Electrons at fillings 1/5, 1/3 and 1/2 of graphene's N = 2 Landau level, with bare Coulomb repulsion

Spin-polarized electrons on the infinite plane are confined to graphene's N = 2 Landau level, with ν particles per flux quantum. Lengths are in magnetic lengths ℓ, and energies in e²/ℓ. The pair potential is v(r) = 1/r, with transform v̂(k) = 2π/k. The level's form factor is F = 1 − (3/4)x + (1/16)x², with x = k². We bound ε, the least interaction energy per particle less the uniform mean field, in this projected model.

Bounds are rounded outwards: lower ones and their terms down, and upper ones (the trial states' energies) up. Gaps and percentages come from the printed numbers.

The guiding centres Rⱼ have a structure factor s = ⟨|Σⱼ exp(ik·Rⱼ)|²⟩/N ≥ 0, averaged over angles and without the mean density's peak. Write x = k² and [f] = ∫s f exp(−x/2) dx. A particle has on average aₘ = 2ν − 2(−1)ᵐ + [Lₘ] ≥ 0 partners of relative angular momentum m, with Laguerre's Lₘ(x). The statistics make aₘ = 0 for even m. With U = (1 − (3/4)x + (1/16)x²)²/(2√x), ε = ε₀ + [U]/2, where ε₀ = −½∫U exp(−x/2) dx = −0.35495, rounded down. Since s ≥ 0, any W ≤ U has [W] ≤ [U]. A certificate is a W whose moment the constraints bound from below. Interval arithmetic proves each inequality for all x > 0.

Those are the pair constraints. For three-fermion operators O, ⟨O†O + OO†⟩ ≥ 0 gives matrix conditions on the same unknowns. T2 is for a pair with odd m and a hole with angular momentum j about it, up to some m + j. Its diagonal is aₘ/4 + [ψ] ≥ 1, where ψ = 2(i!/(i + l)!) xˡ Lᵢ⁽ˡ⁾(x)² exp(−x/2), i = min(m, j) and l = |m − j|. T1 is for three particles, up to some total angular momentum, and starts with 3a₁ + a₃ ≥ 16 − 16/(3ν).

ν = 1/5.
W = 0.1129L₀ + 0.0279L₁ + 0.0639L₂ + 0.0524L₃ + 0.0269L₄ + 0.0056L₅ = 0.2896 − 0.4485x + 0.4385x²/2 − 0.216x³/6 + 0.0549x⁴/24 − 0.0056x⁵/120 ≤ U

x | 0.5 | 1 | 1.5 | 2 | 4 | 5.7 | 10 | 13.8
U | 0.2902 | 0.0488 | 0.0001 | 0.0221 | 0.2500 | 0.3243 | 0.0099 | 0.8769
W | 0.1158 | 0.0266 | −0.0001 | 0.0167 | 0.2374 | 0.3235 | −0.0621 | 0.8491

So [W] = 0.2356 − 0.5792ν + 0.0279a₁ + 0.0524a₃ + 0.0056a₅, and ε ≥ −0.35495 + 0.05988 = −0.29507.

ν = 1/3.
W = 0.0699L₀ + 0.0452L₂ + 0.04L₃ + 0.0205L₄ + 0.0028L₅ = 0.1784 − 0.3064x + 0.3162x²/2 − 0.15x³/6 + 0.0345x⁴/24 − 0.0028x⁵/120 ≤ U

x | 0.5 | 1 | 1.7 | 4 | 7 | 10 | 16.3
U | 0.2902 | 0.0488 | 0.0034 | 0.2500 | 0.2665 | 0.0099 | 3.585
W | 0.0617 | 0.0065 | 0.0033 | 0.2265 | 0.2648 | −0.0339 | 3.548

So [W] = 0.1856 − 0.3568ν + 0.04a₃ + 0.0028a₅, and ε ≥ −0.35495 + 0.03333 = −0.32162.

ν = 1/2. Use T2 for m = 1 and j = 1, with ψ = 2(1 − x)² exp(−x/2). The optimum with pair constraints alone violates it, with a₁/4 + [ψ] = 0.875.
W = 0.1042L₀ + 0.110375L₁ + 0.0641L₂ + 0.0301L₃ + 0.0124L₄ − 0.0003L₆ + 0.1331ψ = 0.320875 − 0.376675x + 0.2243x²/2 − 0.0737x³/6 + 0.0079x⁴/24 + 0.0018x⁵/120 − 0.0003x⁶/720 + 0.1331ψ ≤ U

x | 0.5 | 1 | 1.4 | 2 | 2.7 | 4 | 7 | 9.9
U | 0.2902 | 0.0488 | 0.0022 | 0.0221 | 0.0986 | 0.2500 | 0.2665 | 0.0142
W | 0.2109 | 0.0444 | 0.0021 | 0.0215 | 0.0986 | 0.2446 | 0.2491 | 0.0106

So [W] ≥ 0.02914 + 0.0044a₃ + 0.1331(a₁/4 + [ψ] − 1) + 0.0257(3a₁ + a₃ − 16/3), and ε ≥ −0.35495 + 0.01457 = −0.34038.

Upper bounds come from Hartree–Fock states. Uniform occupation gives νε₀, and each density wave adds its direct energy less its exchange.

State | ν = 1/5 | ν = 1/3 | ν = 1/2
uniform occupation | −0.0709 | −0.1183 | −0.1774
stripes | −0.2346 (period 5.6) | −0.2696 (period 5.5) | −0.2974 (period 5.6)
triangular Wigner crystal | −0.2675 | −0.2652 | −0.2728
triangular crystal of 2-particle bubbles | −0.2332 | −0.2862 | −0.2946
triangular crystal of 3-particle bubbles | −0.1630 | −0.2603 | −0.2961
triangular crystal of 4-particle bubbles | – | −0.2230 | −0.2880

Optimized lower bounds follow, first from the pair constraints up to a given m, and last with one group of them left out.

Constraints | ν = 1/5 | ν = 1/3 | ν = 1/2 | Time
s ≥ 0 alone | −0.3550 | −0.3550 | −0.3550 | –
m ≤ 1 | −0.3550 | −0.3550 | −0.3550 | 0.08 s
m ≤ 3 | −0.3318 | −0.3439 | −0.3537 | 0.08 s
m ≤ 5 | −0.2947 | −0.3214 | −0.3484 | 0.1 s
m ≤ 7 | −0.2920 | −0.3212 | −0.3463 | 0.2 s
m ≤ 11 | −0.2920 | −0.3207 | −0.3462 | 0.2 s
m ≤ 15 | −0.2917 | −0.3204 | −0.3461 | 0.3 s
m ≤ 19 | −0.2914 | −0.3202 | −0.3461 | 0.3 s
pairs and T1 to 15 | −0.2914 | −0.3202 | −0.3308 | 0.6 s
pairs and T2 to 4 | −0.2914 | −0.3202 | −0.3400 | 0.3 s
pairs and T2 to 10 | −0.2907 | −0.3158 | −0.3288 | 0.9 s
pairs and T1 to 15 and T2 to 16 | −0.2884 | −0.3118 | −0.3256 | 2.1 s
m ≤ 19 without the statistics' zeros | −0.2916 | −0.3212 | −0.3474 | –
m ≤ 19 without aₘ ≥ 0 | −0.3527 | −0.3530 | −0.3535 | –

With gaps relative to the best trial state's gain over uniform occupation:
At ν = 1/5, −0.2884 ≤ ε ≤ −0.2675 (11%); T1 and T2 close 13% of the gap that pairs leave.
At ν = 1/3, −0.3118 ≤ ε ≤ −0.2862 (15%); T1 and T2 close 25% of the gap that pairs leave.
At ν = 1/2, −0.3256 ≤ ε ≤ −0.2974 (24%); T1 and T2 close 42% of the gap that pairs leave.

The first amplitudes at the relaxations' optima are uncertified, and 0 means under 0.0005.

m | 1 | 3 | 5 | 7
pseudopotential Vₘ | 0.400 | 0.346 | 0.244 | 0.199
ν = 1/5: aₘ with pair constraints | 0 | 0 | 0 | 0.83
with T1 and T2 | 0 | 0 | 0.28 | 1.32
in the best trial state | 0.01 | 0.17 | 0.71 | 1.39
ν = 1/3: aₘ with pair constraints | 0.83 | 0 | 0.11 | 5.61
with T1 and T2 | 0.84 | 0 | 1.68 | 1.56
in the best trial state | 1.04 | 0.37 | 1.08 | 1.63
ν = 1/2: aₘ with pair constraints | 1.83 | 0 | 2.96 | 3.82
with T1 and T2 | 1.66 | 0.75 | 2.96 | 1.81
in the best trial state | 1.77 | 1.32 | 1.85 | 2.26